Kerr modes with pair creation on a single bond

The a are boson annihilation operators, with no limit on the numbers n = a†a. Enclose the lowest eigenvalue E₀ of
  (a) H = −2a₁†a₁ − 2a₂†a₂ + a₁†²a₁² + a₂†²a₂² − (4a₁a₂ + 8a₁² + 8a₂² + h.c.)
  (b) H = −8a₁†a₁ − 8a₂†a₂ + a₁†²a₁² + a₂†²a₂² − (a₁a₂ + 4a₁² + 4a₂² + h.c.)
  (c) H = −4a₁†a₁ − 4a₂†a₂ + 3a₁†²a₁² + 3a₂†²a₂² − (2a₁a₂ + 8a₁² + 8a₂² + h.c.)
  (d) H = 6a₁†a₁ + 6a₂†a₂ + 3a₁†²a₁² + 3a₂†²a₂² − (6a₁a₂ + 8a₁² + 8a₂² + h.c.)

Bounds are rounded outwards (lower ones down, upper ones up). Percentages come from the rounded numbers as printed.

(a) With |A|² = A†A, put each term that changes the n's into a square:
  4|a₁ − a₂†|² = 4 + 4a₁†a₁ + 4a₂†a₂ − (4a₁a₂ + h.c.)
  (8/11)|−11 + a₁²|² = 88 + (8/11)a₁†²a₁² − (8a₁² + h.c.)
  (8/11)|−11 + a₂²|² = 88 + (8/11)a₂†²a₂² − (8a₂² + h.c.)
Since a†²a² = n(n − 1), what is left is −180 and a function of each whole number n:
  (3/11)n₁(n₁ − 1) − 6n₁ ≥ −36, at n₁ = 11
  (3/11)n₂(n₂ − 1) − 6n₂ ≥ −36, at n₂ = 11
The squares are nonnegative, so adding all this gives E₀ ≥ −252.

For an upper bound, take coherent states with α = (3.5, 3.5), which replace each a and a† by its α. Then ⟨H⟩ = −2·12.25 − 2·12.25 + 150.0625 + 150.0625 − 8·12.25 − 16·12.25 − 16·12.25 = −238.875.

Hence −252 ≤ E₀ ≤ −238.875, a gap of 5.5% of the trial energy's depth below the vacuum (at 0). Numerically (uncertified) E₀ ≈ −242.6470, so the lower bound has 71% of the slack.

(b) Take
  |a₁ − a₂†|² = 1 + a₁†a₁ + a₂†a₂ − (a₁a₂ + h.c.)
  (1/2)|−8 + a₁²|² = 32 + (1/2)a₁†²a₁² − (4a₁² + h.c.)
  (1/2)|−8 + a₂²|² = 32 + (1/2)a₂†²a₂² − (4a₂² + h.c.)
What is left is −65 and
  (1/2)n₁(n₁ − 1) − 9n₁ ≥ −45, at n₁ = 9
  (1/2)n₂(n₂ − 1) − 9n₂ ≥ −45, at n₂ = 9
So E₀ ≥ −155.

For an upper bound, take coherent states with α = (3, 3). Then ⟨H⟩ = −8·9 − 8·9 + 81 + 81 − 2·9 − 8·9 − 8·9 = −144.

Hence −155 ≤ E₀ ≤ −144, a gap of 7.6% of the trial energy's depth below the vacuum (at 0). Numerically E₀ ≈ −146.2253, so the lower bound has 80% of the slack.

(c) Take
  2|a₁ − a₂†|² = 2 + 2a₁†a₁ + 2a₂†a₂ − (2a₁a₂ + h.c.)
  (4/7)|−7 + 2a₁²|² = 28 + (16/7)a₁†²a₁² − (8a₁² + h.c.)
  (4/7)|−7 + 2a₂²|² = 28 + (16/7)a₂†²a₂² − (8a₂² + h.c.)
What is left is −58 and
  (5/7)n₁(n₁ − 1) − 6n₁ ≥ −110/7, at n₁ = 5
  (5/7)n₂(n₂ − 1) − 6n₂ ≥ −110/7, at n₂ = 5
So E₀ ≥ −626/7 ≥ −89.4286.

For an upper bound, take coherent states with α = (2, 2). Then ⟨H⟩ = −4·4 − 4·4 + 3·16 + 3·16 − 4·4 − 16·4 − 16·4 = −80.

Hence −89.4286 ≤ E₀ ≤ −80, a gap of 12% of the trial energy's depth below the vacuum (at 0). Numerically E₀ ≈ −81.2405, so the lower bound has 87% of the slack.

(d) Take
  6|a₁ − a₂†|² = 6 + 6a₁†a₁ + 6a₂†a₂ − (6a₁a₂ + h.c.)
  (1/3)|−8 + 3a₁²|² = 64/3 + 3a₁†²a₁² − (8a₁² + h.c.)
  (1/3)|−8 + 3a₂²|² = 64/3 + 3a₂†²a₂² − (8a₂² + h.c.)
What is left is −146/3 and
  nothing on site 1
  nothing on site 2
So E₀ ≥ −146/3 ≥ −48.6667.

For an upper bound, take coherent states with α = (1.6, 1.6). Then ⟨H⟩ = 6·2.56 + 6·2.56 + 3·6.5536 + 3·6.5536 − 12·2.56 − 16·2.56 − 16·2.56 = −42.5984.

Hence −48.6667 ≤ E₀ ≤ −42.5984, a gap of 14% of the trial energy's depth below the vacuum (at 0).